Certifying the spin gap of an acyclic C₁₁H₁₃ cation in the Hubbard model

The neutral parent is C₁₁H₁₃, with the SMILES [CH2]C(=C)C(C=C([CH2])[CH2])=CC=C. Its 11 carbons, numbered in that order, have one π orbital each, and the 10 bonds are 1–2–3, 4–5–6–7, 9–10–11, 2–4, 4–9 and 6–8. The Hamiltonian is H = −t Σ hᵢⱼ + U Σ nᵢ↑nᵢ↓, where hᵢⱼ = Σσ (c†ᵢσ cⱼσ + h.c.) hops along a bond. Here t = 1 and U = 6, so energies are in units of t.

For 10 π electrons in this finite lattice model, E(S) is the lowest energy with total spin S. Which spin lies lowest, and by how much?

Bounds are rounded outwards (lower ones down, upper ones up). Gaps and ratios come from the rounded numbers.

The Hückel levels are ±2.168, ±1.662, ±1.414, ±0.735 and 0 (three times), so 10 free electrons leave an open shell, with two in the three orbitals at 0. That level is spanned by |1⟩ − |3⟩, |7⟩ − |8⟩ and |5⟩ − |7⟩ − |9⟩ + |11⟩. The table has the first four of the six possible spins.

S | multiplets | free electrons | E(S) ≤ (Lanczos vector)
0 | 60,984 | −11.96 | −5.4859
1 | 98,010 | −11.96 | −5.4927
2 | 45,375 | −11.22 | −5.3572
3 | 8,470 | −9.07 | −4.5357

The trial states suggest Δ = E(0) − E(1) ≈ 0.0068, but a positive lower bound on Δ needs a lower bound on E(0) above −5.4927. We minimize ⟨H⟩ over moments for which ⟨A†B⟩ is a positive semidefinite matrix, and verify the dual solution in interval arithmetic. The sector enters as ⟨A†Z⟩ = 0 for Z = Σnᵢ − 10 and the total Sᶻ − S and S⁺, which annihilate a multiplet's top state. Moments are averaged over the four permutations of the atoms that preserve H. Rung 0 draws A and B from 1, cᵢσ, nᵢ, nᵢ↑nᵢ↓, cᵢ↑cᵢ↓ and the spins Sᵢ, and each later rung adds a family, all together with adjoints, spin-rotated images and i ↔ j.

rung | added | moments | seconds | E(0) ≥ | E(1) ≥ | Δ ≥ | Δ ≤
0 | – | 282 and 515 | 0.5 | −11.9564 | −11.9564 | −6.4637 | 6.4705
1 | nᵢ↓cᵢ↑ on the 11 atoms | 394 and 739 | 0.6 | −7.0387 | −6.9244 | −1.5460 | 1.4385
2 | Sᶻᵢcⱼ↑ + S⁻ᵢcⱼ↓ on the 10 bonds | 736 and 1449 | 2.6 | −6.2523 | −6.1655 | −0.7596 | 0.6796
3 | Sᶻᵢcₖ↑ + S⁻ᵢcₖ↓ on the 12 pairs i, k two bonds apart | 1343 and 2803 | 13 | −5.9781 | −5.9542 | −0.4854 | 0.4683
4 | nᵢcⱼ↑ on the 10 bonds | 2026 and 4208 | 42 | −5.8691 | −5.8347 | −0.3764 | 0.3488
5 | Sᵢ×Sⱼ on the 10 bonds | 2056 and 4308 | 46 | −5.8691 | −5.8347 | −0.3764 | 0.3488

No rung proves Δ > 0: the last leaves 0.3832 between the bounds on E(0), which is 56 times the expected gap. The differences of each rung's two lower bounds, −0.1143, −0.0868, −0.0239, −0.0344 and −0.0344 from rung 1 on, are only estimates, and rungs 1, 2, 3, 4 and 5 have the sign opposite to the trial states'.

Fixing Sᶻ = 0 alone could never prove this order, since the triplet has such a component too. At rung 2 the bound with no condition on the spin is −6.2542, against −6.2523 for S = 0.

Some uncertified moments at rung 5, beside the symmetry-averaged trial states', are:

moment | S = 0, optimum | S = 0, trial | S = 1, optimum | S = 1, trial
⟨Sᶻ₁⟩ | 0.000 | 0.000 | 0.220 | 0.322
⟨Sᶻ₂⟩ | 0.000 | 0.000 | −0.067 | −0.116
⟨Sᶻ₄⟩ | 0.000 | 0.000 | 0.013 | 0.015
⟨Sᶻ₅⟩ | 0.000 | 0.000 | 0.075 | 0.051
⟨Sᶻ₆⟩ | 0.000 | 0.000 | −0.064 | −0.094
⟨Sᶻ₇⟩ | 0.000 | 0.000 | 0.224 | 0.299
⟨Sᶻ₉⟩ | 0.000 | 0.000 | 0.068 | −0.063
⟨Sᶻ₁₀⟩ | 0.000 | 0.000 | −0.028 | 0.035
⟨h₁₂⟩ | 0.836 | 0.809 | 0.829 | 0.807
⟨h₂₄⟩ | 0.732 | 0.609 | 0.746 | 0.625
⟨h₄₅⟩ | 0.879 | 0.899 | 0.876 | 0.920
⟨h₄₉⟩ | 0.887 | 0.933 | 0.880 | 0.898
⟨h₅₆⟩ | 0.835 | 0.777 | 0.841 | 0.794
⟨h₆₇⟩ | 0.805 | 0.770 | 0.795 | 0.772
⟨h₉,₁₀⟩ | 0.864 | 0.797 | 0.872 | 0.797
⟨h₁₀,₁₁⟩ | 0.947 | 1.015 | 0.938 | 0.995
electrons per orbital at −1.414 | 1.623 | 1.619 | 1.623 | 1.620
electrons per orbital at −0.735 | 1.409 | 1.424 | 1.378 | 1.393
electrons per orbital at 0.000 | 0.868 | 0.811 | 0.874 | 0.823
electrons per orbital at 0.735 | 0.325 | 0.362 | 0.332 | 0.351

For other values of U the first rungs give these lower bounds on Δ.

U | E(1) ≤ | E(0) ≤ | difference | rung 1 | rung 2
1 | −10.103 | −10.105 | −0.002 | −0.423 | −0.186
2 | −8.643 | −8.646 | −0.003 | −0.780 | −0.378
4 | −6.659 | −6.656 | 0.003 | −1.289 | −0.641
8 | −4.772 | −4.763 | 0.009 | −1.667 | −0.805
16 | −3.528 | −3.521 | 0.007 | −1.775 | −0.812